Vibrational levels v = 0 to 5 of ²⁰⁰Hg²H⁺

The ¹Σ⁺ state of ²⁰⁰Hg²H⁺, not rotating, is modelled in cm⁻¹ on the whole line by

H = −21.64 d²/dx² + V, V = 23130y² + 600y⁴ − 300y⁵ + 500y⁶, y = 1 − e⁻ˣ < 1.

Here x = 1.6(r − 1.601) for a bond length r in Å, and the reduced mass 1.994 u gives the kinetic coefficient K = 21.64. V was fitted to CCSD(T)/def2-TZVPP energies from 1.30 to 2.24 Å (rms error 3 cm⁻¹ about its unrounded minimum) and made to keep a single well outside that range; the rounded numbers define H.

Enclose the eigenvalues E₀ < … < E₅. Could a single Morse curve have these 6 levels? All claims are about this model, not about experiment.

Bounds, including derived ones and any figure marked "at least", are rounded outwards (lower ones down, upper ones up). Unless stated otherwise, widths and differences come from the printed numbers.

A lower bound on E₅ from a trial function needs one on E₆ first. The Morse curve M = 23400y² − 32 lies under V, since V − M ≈ 32 − 270y² + 600y⁴ − 300y⁵ + 500y⁶ is never negative for y ≤ 1 (Sturm's theorem). Its levels, 1423.202(v + ½) − 21.64(v + ½)² − 32, are lower bounds by the min–max principle: E₀ ≥ 674.1, E₁ ≥ 2054.1, E₂ ≥ 3390.7, E₃ ≥ 4684.1, E₄ ≥ 5934.1, E₅ ≥ 7141.0 and E₆ ≥ 8304.5.

As trial functions take φ_v = exp(−(32.34 − v)x − 32.85e⁻ˣ) L_v^(64.68 − 2v)(65.7e⁻ˣ), with L a Laguerre polynomial. They are the eigenfunctions of a Morse curve close to 23352(y − 0.000304)², and their mean energies ε and variances σ² are rational. Kato's inequalities, ε − σ²/(β − ε) ≤ E_v ≤ ε + σ²/(ε − α) for E_(v−1) ≤ α < ε < β ≤ E_(v+1), pass each level's best bound so far to its neighbour. Going down, the first step is 7154.1009 − 196.12/(8304.5 − 7154.1009) for E₅. Going up from E₀ ≤ 702.528, the first step is 2075.9614 + 25.63/1373.4334 for E₁.

v | ε | σ² | lower | upper
0 | 702.5271 | 14.52 | 702.516 | 702.528
1 | 2075.9614 | 25.63 | 2075.942 | 2075.981
2 | 3407.8202 | 43.19 | 3407.786 | 3407.853
3 | 4698.1228 | 64.97 | 4698.070 | 4698.174
4 | 5946.8813 | 106.1 | 5946.793 | 5946.967
5 | 7154.1009 | 196.12 | 7153.930 | 7154.264

Lehmann's method uses all functions at once: if (H − λ)(H − 8304.5) is negative on a j-dimensional space, at least j levels lie between λ and 8304.5, and as at most 6 lie below that, E_(6−j) > λ. Take exp(−(27.34 + k)x − 32.85e⁻ˣ) for k = 0, …, N − 1, which span φ₀ to φ₅ at N = 6. With Ritz values from above, the widths, in parts per million of the fundamental (1373 cm⁻¹), are as follows. The first row is the table above, and the others are taken before rounding. Only the first row's time includes optimizing the exponents.

functions | E₀ | E₁ | E₂ | E₃ | E₄ | E₅ | time
one each | 8.7 | 28 | 49 | 76 | 130 | 240 | 600 ms
N = 6 | 0.045 | 0.48 | 2.2 | 8.7 | 27 | 120 | 7 ms
N = 10 | <0.001 | <0.001 | <0.001 | 0.0038 | 0.043 | 1.7 | 10 ms
N = 14 | <0.001 | <0.001 | <0.001 | <0.001 | <0.001 | 0.0071 | 10 ms

Combining the same 6 functions divides the width by 190 for E₀, and by 2.0 for E₅. To these digits no ε falls below its level, though only that of φ₀ is an upper bound in general. The best of these enclosures for ²⁰⁰Hg²H⁺, rounded outwards, are:

v | E_v | E_v − 2E_(v−1) + E_(v−2)
0 | [702.5219, 702.5220] | –
1 | [2075.9539, 2075.9540] | –
2 | [3407.8163, 3407.8164] | [−41.5698, −41.5694]
3 | [4698.1214, 4698.1215] | [−41.5575, −41.5571]
4 | [5946.8741, 5946.8742] | [−41.5526, −41.5522]
5 | [7154.0726, 7154.0727] | [−41.5544, −41.5540]

A Morse spectrum has equal second differences, so these levels are not one. Extrapolating it from the lowest three gives 10E₂ − 15E₁ + 6E₀ for v = 5. That lies in [7153.9844, 7153.9875], and is too low by at least 0.085 cm⁻¹.

Gaps and ratios use the printed bounds unless stated. Intermediate decimals and uncertified values are each rounded from full precision.